A lower bound from overlapping impurity models for an acyclic C₁₄H₁₆ cation in the Hubbard model

The neutral parent is C₁₄H₁₆, with the SMILES C=CC=CC=CC(C=C)=CC(=C)C=C. Its 14 carbons, numbered in that order, have one π orbital each, and the 13 bonds are 1–2–…–9, 10–11–12, 13–14, 7–10 and 11–13. The Hamiltonian is H = −t Σ hᵢⱼ + U Σ nᵢ↑nᵢ↓, where hᵢⱼ = Σσ (c†ᵢσ cⱼσ + h.c.) hops along a bond. Here t = 1 and U = 2, so energies are in units of t.

We bound E₀, the lowest energy of this finite lattice model with 13 π electrons, by writing H as small impurity models plus free electrons.

Bounds are rounded outwards (lower ones down, upper ones up). Gaps and their percentages come from the printed numbers.

The Hückel levels are ±2.132, ±1.816, ±1.618, ±1.187, ±0.823, ±0.618 and ±0.265, so 13 free electrons leave an open shell, with one in the orbital at −0.265. The best determinant found gives −10.772 and a matrix-product state of bond dimension 320 gives E₀ ≤ −11.761. The difference, 0.989, serves as the correlation energy.

Let P be the spin-summed density matrix of free electrons at a temperature τ. For τ = 0.5, the best of seven tried for single atoms, the chemical potential is −0.18 and the occupations, each rounded from its full value, are 1.96, 1.93, 1.89, 1.76, 1.57, 1.41, 1.09, 0.58, 0.34, 0.24, 0.12, 0.05, 0.04 and 0.02. In P, atom i is tied to just one other orbital, its bath fᵢ ∝ Σ Pᵢⱼcⱼ over j ≠ i. Since 2n↑n↓ = (n − 1)² + (n − 1), we take from H, for each atom, the two-orbital piece (nᵢ − 1)² − vΣσ(c†ᵢσfᵢσ + h.c.) + a(nᵢ − 1) + b(Σσ f†ᵢσfᵢσ − 1), with fᵢ normalized. What remains has no interaction, and the lowest energies of all the parts add up to a lower bound, although the fᵢ overlap. A piece's lowest energy is taken over all electron numbers. Below, fᵢ is row i of 100P, rounded and without its smallest entries; v, a and b are tuned; and the slack is the piece's mean in the trial state less its bound.

atom | fᵢ ∝ | v | a | b | energy ≥ | slack
1 | 65c₂ − 11c₄ + 5c₃ | 0.34 | 0.51 | 0.22 | −0.3571 | 0.072
2 | 65c₁ + 54c₃ − 9c₅ + 3c₄ | 0.6 | 0.38 | 0.28 | −0.8018 | 0.054
3 | 56c₄ + 54c₂ − 9c₆ + 5c₁ + 4c₅ | 0.41 | 0.49 | 0.28 | −0.4678 | 0.102
4 | 56c₃ + 55c₅ − 11c₁ − 8c₇ + 4c₆ + 3c₂ | 0.45 | 0.46 | 0.27 | −0.5357 | 0.080
5 | 57c₆ + 55c₄ − 9c₂ − 8c₁₀ − 7c₈ + 4c₃ + 3c₇ | 0.5 | 0.54 | 0.34 | −0.6249 | 0.074
6 | 57c₅ + 49c₇ − 9c₃ − 9c₉ − 6c₁₁ + 4c₄ + 3c₁₀ | 0.42 | 0.56 | 0.27 | −0.4917 | 0.091
7 | 51c₁₀ + 49c₆ + 47c₈ − 8c₄ − 8c₁₂ − 6c₁₃ + 4c₉ + 3c₅ | 0.55 | 0.52 | 0.32 | −0.7152 | 0.082
8 | 66c₉ + 47c₇ − 7c₅ − 6c₁₁ + 3c₁₀ | 0.59 | 0.32 | 0.21 | −0.7837 | 0.051
9 | 66c₈ − 10c₁₀ − 9c₆ + 4c₇ | 0.38 | 0.48 | 0.26 | −0.4176 | 0.043
10 | 51c₇ + 49c₁₁ − 10c₉ − 9c₁₄ − 8c₅ + 4c₁₂ + 3c₆ + 3c₈ | 0.33 | 0.54 | 0.19 | −0.3469 | 0.113
11 | 57c₁₂ + 49c₁₀ + 46c₁₃ − 6c₆ − 6c₈ + 3c₁₄ | 0.68 | 0.55 | 0.37 | −0.9545 | 0.073
12 | 57c₁₁ − 11c₁₄ − 8c₇ + 4c₁₀ + 3c₁₃ | 0.23 | 0.55 | 0.12 | −0.2019 | 0.099
13 | 67c₁₄ + 46c₁₁ − 6c₇ + 3c₁₂ | 0.54 | 0.27 | 0.19 | −0.6913 | 0.049
14 | 67c₁₃ − 11c₁₂ − 9c₁₀ + 3c₁₁ | 0.41 | 0.48 | 0.29 | −0.4664 | 0.033

The 14 pieces add up to at least −7.8565. H's one-body matrix less theirs has eigenvalues e = −1.8533, −1.5410, −1.2616, −0.9313, −0.6752, −0.6518, −0.6283, −0.6255, −0.6246, −0.6186, −0.5856, −0.3354, −0.1126 and 0.1849, and the remainder is Σ e(n − 1) over those orbitals, plus (U/2)(13 − 14) = −1. With 13 electrons Σ e(n − 1) is at least −4.197, so E₀ ≥ −1 − 4.197 − 7.8565 = −13.0535. The 14 pieces' slacks add up to 1.016, which is 79% of the 1.2925 between this and the upper bound.

With P unrounded, τ sets how far the baths reach. A piece can also be a bond with its baths (orthogonalized to it and each other), any one-body terms and tuned shares of U. Each bound is found and verified in about 0.2 s for atoms and 1.1 s for bonds, and gaps are shares of the correlation energy.

τ | neighbours' share of Σ Pᵢⱼ², i ≠ j | E₀ ≥ from 14 atoms | gap | E₀ ≥ from 13 bonds | gap
0.1 | 88% | −13.365 | 162% | −12.448 | 69%
0.2 | 91% | −13.267 | 152% | −12.384 | 63%
0.3 | 93% | −13.135 | 139% | −12.330 | 58%
0.5 | 97% | −13.048 | 130% | −12.255 | 50%
0.7 | 99% | −13.091 | 134% | −12.230 | 47%
1 | 99% | −13.189 | 144% | −12.264 | 51%
2 | 99.9% | −13.345 | 160% | −12.352 | 60%

At τ = 0.7, the 14 connected triples with their baths (up to six orbitals, 38 s) give E₀ ≥ −12.030, a gap of 27%. Without baths, the bounds and gaps are −16.653 (495%) for atoms, −14.649 (292%) for bonds, −13.088 (134%) for triples and −12.451 (70%) for connected sets of four. At best, −12.030 ≤ E₀ ≤ −11.761. At other U, the best of those temperatures give:

U | best determinant | E₀ ≤ | τ | E₀ ≥ from atoms | gap | τ | E₀ ≥ from bonds | gap
0.5 | −15.155 | −15.223 | 0.2 | −15.517 | 432% | 0.1 | −15.320 | 143%
1 | −13.665 | −13.934 | 0.3 | −14.552 | 230% | 0.2 | −14.177 | 90%
4 | −6.919 | −8.782 | 1 | −10.982 | 118% | 1 | −9.579 | 43%
8 | −4.232 | −5.969 | 2 | −8.941 | 171% | 1 | −7.259 | 74%